The second gap of the optical superlattice −0.8 cos 2x − 1.5 cos 8x

An atom on the infinite line has H = −d²/dx² + V with V = −0.8 cos 2x − 1.5 cos 8x, of period π, in recoil units. Bound the gap between bands 2 and 3.

Bounds are rounded outwards (lower ones down, upper ones up). Percentages, and bounds on the gap for this V, come from the printed numbers.

V is even, so by Floquet theory gap n lies between the levels aₙ and bₙ that grow out of cos nx and sin nx. Here they are a₂ and b₂, of period π. Adding the amplitudes gives V ≥ v = −2.3.

a₂ is the second level among 1, cos 2x, cos 4x, …, where
V × 1 = −0.8 cos 2x − 1.5 cos 8x
V cos 2x = −0.4 − 0.4 cos 4x − 0.75 cos 6x − 0.75 cos 10x
V cos 4x = −0.4 cos 2x − 0.75 cos 4x − 0.4 cos 6x − 0.75 cos 12x
V cos 6x = −0.75 cos 2x − 0.4 cos 4x − 0.4 cos 8x − 0.75 cos 14x
V cos 8x = −0.75 − 0.4 cos 6x − 0.4 cos 10x − 0.75 cos 16x
Twice the mean of f(H − E)g, for f and g up to cos 8x, is the matrix

  [−2E, −0.8, 0, 0, −1.5]
  [−0.8, 4 − E, −0.4, −0.75, 0]
  [0, −0.4, 15.25 − E, −0.4, 0]
  [0, −0.75, −0.4, 36 − E, −0.4]
  [−1.5, 0, 0, −0.4, 64 − E]

At E = 4.0462 its pivots in Gaussian elimination (exact in sign) are −8.09, 0.0329, 6.34, 0.545 and −0.435. As two are negative, min–max gives a₂ < 4.0462. On the omitted waves H − E ≥ q² + v − E, where q ≥ 10 is the wave number. So the Schur complement is at least the matrix minus Σ uuᵀ/(q² + v − E), with u each wave's column of couplings. For the lower bound take E = 4.0403:

omitted | u | denominator
cos 10x | (0, −0.75, 0, 0, −0.4) | 100 − 2.3 − 4.0403 = 93.6597
cos 12x | (0, 0, −0.75, 0, 0) | 144 − 2.3 − 4.0403 = 137.6597
cos 14x | (0, 0, 0, −0.75, 0) | 196 − 2.3 − 4.0403 = 189.6597
cos 16x | (0, 0, 0, 0, −0.75) | 256 − 2.3 − 4.0403 = 249.6597

The entries that change are
(2, 2): −0.0403 − 0.5625/93.6597 ≈ −0.0463058
(2, 5): 0 − 0.3/93.6597 ≈ −0.0032031
(3, 3): 11.2097 − 0.5625/137.6597 ≈ 11.2056138
(4, 4): 31.9597 − 0.5625/189.6597 ≈ 31.9567342
(5, 5): 59.9597 − 0.16/93.6597 − 0.5625/249.6597 ≈ 59.9557386

The pivots become −8.08, 0.0329, 6.34, 0.568 and 4.57. As only one is negative, a₂ ≥ 4.0403.

b₂ is the lowest level among sin 2x, sin 4x, sin 6x, …, where
V sin 2x = −0.4 sin 4x + 0.75 sin 6x − 0.75 sin 10x
V sin 4x = −0.4 sin 2x + 0.75 sin 4x − 0.4 sin 6x − 0.75 sin 12x
V sin 6x = 0.75 sin 2x − 0.4 sin 4x − 0.4 sin 8x − 0.75 sin 14x
V sin 8x = −0.4 sin 6x − 0.4 sin 10x − 0.75 sin 16x
V sin 10x = −0.75 sin 2x − 0.4 sin 8x − 0.4 sin 12x − 0.75 sin 18x
Up to sin 10x the matrix is

  [4 − E, −0.4, 0.75, 0, −0.75]
  [−0.4, 16.75 − E, −0.4, 0, 0]
  [0.75, −0.4, 36 − E, −0.4, 0]
  [0, 0, −0.4, 64 − E, −0.4]
  [−0.75, 0, 0, −0.4, 100 − E]

At E = 3.9647 its pivots are 0.0353, 8.25, 8.15, 60.0 and −0.936. As one is negative, b₂ < 3.9647. For the lower bound take E = 3.9646:

omitted | u | denominator
sin 12x | (0, −0.75, 0, 0, −0.4) | 144 − 2.3 − 3.9646 = 137.7354
sin 14x | (0, 0, −0.75, 0, 0) | 196 − 2.3 − 3.9646 = 189.7354
sin 16x | (0, 0, 0, −0.75, 0) | 256 − 2.3 − 3.9646 = 249.7354
sin 18x | (0, 0, 0, 0, −0.75) | 324 − 2.3 − 3.9646 = 317.7354

The entries that change are
(2, 2): 12.7854 − 0.5625/137.7354 ≈ 12.78132
(2, 5): 0 − 0.3/137.7354 ≈ −0.00218
(3, 3): 32.0354 − 0.5625/189.7354 ≈ 32.03244
(4, 4): 60.0354 − 0.5625/249.7354 ≈ 60.03315
(5, 5): 96.0354 − 0.16/137.7354 − 0.5625/317.7354 ≈ 96.03247

The pivots become 0.0354, 8.26, 8.25, 60.0 and 0.603. As none is negative, b₂ ≥ 3.9646.

So 0.0756 ≤ a₂ − b₂ ≤ 0.0816. With other numbers of waves in each sector:

waves | b₂ | a₂ | uncertainty/gap | time
2 | [3.963, 3.988] | [4.037, 4.079] | 88% | 2 ms
3 | [3.9644, 3.9705] | [4.038, 4.065] | 44% | 2 ms
4 | [3.9644, 3.9705] | [4.0402, 4.0466] | 16% | 2 ms
5 | [3.9646369, 3.9646436] | [4.0403, 4.0462] | 7.8% | 2 ms
6 | [3.9646370, 3.9646388] | [4.0404638, 4.0404723] | 0.014% | 3 ms
7 | [3.96463707, 3.96463719] | [4.0404638, 4.0404657] | 0.0027% | 3 ms
8 | [3.96463707, 3.96463719] | [4.04046392, 4.04046404] | 0.00032% | 4 ms

The gap therefore lies in [0.07582673, 0.07582697]. Against a₂ ≈ 4.040464, the upper bound from five waves, 4.046198, is 0.005734 too high and the lower one, 4.040324, is 0.000140 too low. Using the smallest denominator throughout would leave it 0.000144 too low. Aronszajn's projection of V − v on the same waves leaves it 0.000106 too low.

Perturbatively, a₂ − b₂ is about twice the amplitude for scattering from wave number −2 to 2. Keeping only forward steps:
−2 → 0 → 2: (−0.4)×(−0.4)/4 ≈ 0.0400
Twice that is about 0.0800, which is 1.06 times the true value.

Changing one amplitude:

amplitude of cos 8x | a₂ − b₂
1.5 | [0.0816, 0.0817]
0 | [0.0786, 0.0787]
−0.75 | [0.0772, 0.0773]
−1.5 | [0.0758, 0.0759]
−3 | [0.0732, 0.0733]
−4.5 | [0.0707, 0.0708]